An acceptor in a spherical valence band under uniaxial strain

The Luttinger parameters are γ₁ = 1 and γ₂ = γ₃ = 0.3. With spin-3/2 matrices J, in effective atomic units, H = 0.875p² − 0.3(p·J)² − 0.05J_z² − 1/r. Enclose E, the lowest level with F_z = L_z + J_z = 3/2 and odd parity, in the 3D continuum.

Bounds are rounded outwards (lower ones down, upper ones up). Gaps and percentages come from the printed numbers.

The bands' inverse masses are 0.4 and 1.6. At p = 0 the states J_z = 3/2, 1/2, −1/2, −3/2 have energies −0.1125, −0.0125, −0.0125 and −0.1125, so the lowest edge is E₀ = −0.1125. The kinetic energy is ½p·Gp for a 12×12 matrix G, whose symmetric choice has eigenvalues −0.2 (×4), 1.3 (×6) and 2.5 (×2). The momenta commute, so 0.6iε_abc J_c can be added to G_ab for free, which makes them 0.4 (×10) and 4 (×2).

The kinetic energy is at least 0.2p², and the sector's lowest Coulomb level has n = 2, so E ≥ −1/(2·0.4·2²) − 0.1125 ≥ −0.4250. From above, the trial function r e^(−λr) with nℓ, m, spin = 2p, 0, 3/2 has ⟨H⟩ = 0.38λ² − 0.5λ − 0.1125, and λ = 0.66 gives E ≤ −0.2769.

To prove E ≥ ε, show that H − ε has no negative eigenvalue. For a share t of the kinetic energy, write H − ε = [t(p² + λ²)/2 − 1/r] + W. The bracket is diagonal in the Sturmians, which are Coulomb functions with the common exponent λ and ⟨1/r⟩ = 1. Its entries are tλn − 1, with n = radial nodes + ℓ + 1, so only the first few are negative. W is a sum of squares ‖Xψ‖². Projecting each Xψ on a few Sturmians can only lower it, and leaves a finite matrix (Bazley–Fox).

Now every square is projected on n ≤ N + 1 and ℓ ≤ max ℓ + 1. The upper bound is Rayleigh–Ritz's on n ≤ N, with its own λ, and both are checked in interval arithmetic.
N | max ℓ | functions | λ | t | lower | upper | gap/binding | seconds, given λ
2 | 1 | 2 | 1.1 | 0.398 | −0.3810 | −0.320 | 0.23 | 0.03
3 | 2 | 4 | 1.1 | 0.398 | −0.3744 | −0.323 | 0.20 | 0.04
4 | 3 | 10 | 1.1 | 0.398 | −0.37333 | −0.3692 | 0.016 | 0.04
6 | 5 | 26 | 1.1 | 0.398 | −0.37298 | −0.37268 | 0.0012 | 0.04
8 | 6 | 46 | 1.1 | 0.398 | −0.372906 | −0.372840 | 2.5e-4 | 0.05
11 | 7 | 92 | 1.1 | 0.398 | −0.3728809 | −0.3728635 | 6.7e-5 | 0.06
15 | 8 | 148 | 1.1 | 0.398 | −0.3728739 | −0.37287081 | 1.2e-5 | 0.1
21 | 9 | 280 | 1.1 | 0.398 | −0.37287190 | −0.37287128 | 2.4e-6 | 0.2
29 | 11 | 496 | 1.1 | 0.398 | −0.37287146 | −0.37287132 | 5.4e-7 | 0.7
The binding energy obeys 0.26037132 ≤ E₀ − E ≤ 0.26037146, and relative gaps use its lower end. The earlier lower bound falls short of the best upper one by 20% (heaviest mass).

At N = 15 and ε = −0.3728739, W = ½p·(G − 0.398)p + diag(0.0195839, 0.1195839, 0.1195839, 0.0195839).

Keeping only the lowest angular momenta, at N = 15 and the same λ, with t searched afresh:
max ℓ | its weight in ψ at N = 29 (uncertified) | lower | upper
1 | 0.9464 | −0.3785 | −0.323
3 | 0.0535 | −0.3728806 | −0.372821
5 | 6.6e-5 | −0.3728739 | −0.37287077

The best Ritz function's moments (uncertified), with the first trial's in brackets, are ⟨1/r⟩ ≈ 0.563 (0.330), ⟨r⟩ ≈ 2.26 (3.79), ⟨p²⟩ ≈ 1.35 (0.436), ⟨J_z⟩ ≈ 1.24 (1.50) and ⟨J_z²⟩ ≈ 1.82 (2.25).

Varying the coefficient of J_z²:
coefficient of J_z² | E₀ | binding at least | at most
0 | 0 | 0.29001 | 0.29002
−0.025 | −0.05625 | 0.27286 | 0.27287
−0.05 | −0.1125 | 0.26037 | 0.26038
−0.1 | −0.225 | 0.24391 | 0.24392
−0.2 | −0.45 | 0.22644 | 0.22646

The sector's lowest level of H + gJ_z² is concave in g, and its slope is the mean ⟨J_z²⟩. So the chords between lower bounds at ±g and E ≤ −0.37287132 enclose that mean.
g | lower at g | lower at −g | mean ≥ | ≤
0.01 | −0.35491250 | −0.39133626 | 1.795 | 1.847
0.002 | −0.36923658 | −0.37652658 | 1.817 | 1.828
0.0002 | −0.37250706 | −0.37323611 | 1.8213 | 1.8240